Barta's bound for the XY model on a hexagonal prism with all its sides capped

For 18 spins 1/2, H = Σ (−SᵢˣSⱼˣ − SᵢʸSⱼʸ) over 42 bonds: the path 1–2–…–6, the path 7–8–…–12, 1–6, 1–7, 1–13, 1–18, 2–8, 2–13, 2–14, 3–9, 3–14, 3–15, 4–10, 4–15, 4–16, 5–11, 5–16, 5–17, 6–12, 6–17, 6–18, 7–12, 7–13, 7–18, 8–13, 8–14, 9–14, 9–15, 10–15, 10–16, 11–16, 11–17, 12–17, 12–18. Bound the lowest energy E with total Sᶻ = 0, and the step from E to the lowest energy with Sᶻ = 1.

Bounds are rounded outwards (lower ones down, upper ones up) unless marked “about”, and the stars' minima are rounded down. Errors and the step's range come from the printed bounds.

Every exchange element is −1/2, though the graph has odd loops, so E ≥ min Hψ/ψ for any ψ > 0 on the 48,620 configurations with 9 spins down. If a counts antiparallel bonds, ψ = 1 has Hψ/ψ = −0.5a. As a is at most 30 and averages 42×2×9×9/(18×17) = 378/17, −15 ≤ E ≤ −11.117.

Take ψ = tᵃ with t = 1.1. Exchanging an antiparallel bond's spins adds −½t^(the change in a) to the diagonal energy. The worst configuration at 11 of the 22 values of a:
a | configurations | down spins of the worst | Hψ/ψ
30 | 40 | {2,4,6,7,9,11,13,15,17} | −½(12t⁻¹ + 18t⁻⁴) ≥ −11.602
28 | 504 | {2,5,6,7,10,11,13,14,15} | −½(5 + 14t⁻¹ + 4t⁻² + 2t⁻³ + 3t⁻⁴) ≥ −12.293
26 | 3696 | {1,3,5,6,7,9,10,11,13} | −½(t² + 4t + 7 + 11t⁻¹ + 2t⁻² + t⁻³) ≥ −12.508
24 | 5944 | {1,3,5,7,9,11,13,15,17} | −½(12t + 12) ≥ −12.600
22 | 6744 | {3…8,13,15,17} | −½(2t⁴ + 4t³ + 8t + 8) ≥ −12.527
20 | 4284 | {1…5,7,13,15,17} | −½(2t⁴ + 7t³ + 4t² + 4t + 2 + t⁻¹) ≥ −12.198
18 | 1912 | {1…6,13,15,17} | −½(6t⁴ + 12t³) ≥ −12.379
16 | 900 | {1,2,4,5,7,8,13,14,16} | −½(2t⁶ + 2t⁴ + 7t³ + 3t² + t + 1) ≥ −10.760
14 | 288 | {1,2,3,4,7,8,13,14,16} | −½(2t⁶ + t⁴ + 5t³ + 3t² + 3t) ≥ −9.297
12 | 72 | {1,2,3,4,7,8,13,14,15} | −½(2t⁶ + t⁴ + 4t³ + 3t² + t + t⁻¹) ≥ −7.986
10 | 24 | {1,2,3,4,8,9,13,14,15} | −½(4t⁴ + 4t³ + 2) ≥ −6.591
The other values of a give at least −12.542, so E ≥ −12.600. Raising t worsens the row a = 24, and lowering it a = 26. Numerically, those values of a hold 16% and 17% of the true state's weight.

For comparison, a star of d bonds with Sᶻ = m has its lowest level at −Δ/4 − ½√((d+1)²/4 + (Δ² − 1)m²) if |m| ≤ (d − 1)/2, where Δ = 0 is the zz coupling. Its polarized states, at Δd/4, lie higher. H is half the sum of the stars of 4 and 5 bonds around every site, with the minima −½√(2.5² − 1×0.5²) and −6/4, so E ≥ ½(−6×1.225 − 12×1.5) = −12.675.

The eigenvector certifies −11.77359 ≤ E ≤ −11.77358. Barta's and Rayleigh's bounds, each optimized, with parameters counted after symmetry and errors relative to that upper end:
  tᵃ (1 parameter, 0.2 s): −12.576 (6.8%) and −11.659 (0.97%)
  a factor per bond (3 parameters, 0.1 s): −12.502 (6.2%) and −11.677 (0.82%)
  + pairs at distance 2 (7 parameters, 0.2 s): −12.125 (3.0%) and −11.763 (0.090%)
  + all pairs (11 parameters, 0.3 s): −11.904 (1.1%) and −11.77280 (0.0066%)
Rayleigh's best t is about 1.144, and at its unrounded value Barta's bound is about −14.1.

With 8 spins down, such functions give [−11.772, −11.62342]. So by them alone the step lies between −11.772 + 11.7728 = 0.0008 and −11.62342 + 11.904 = 0.28058. That sector's eigenvector certifies [−11.62430, −11.62429], and the two eigenvectors narrow the difference to [0.14928, 0.1493].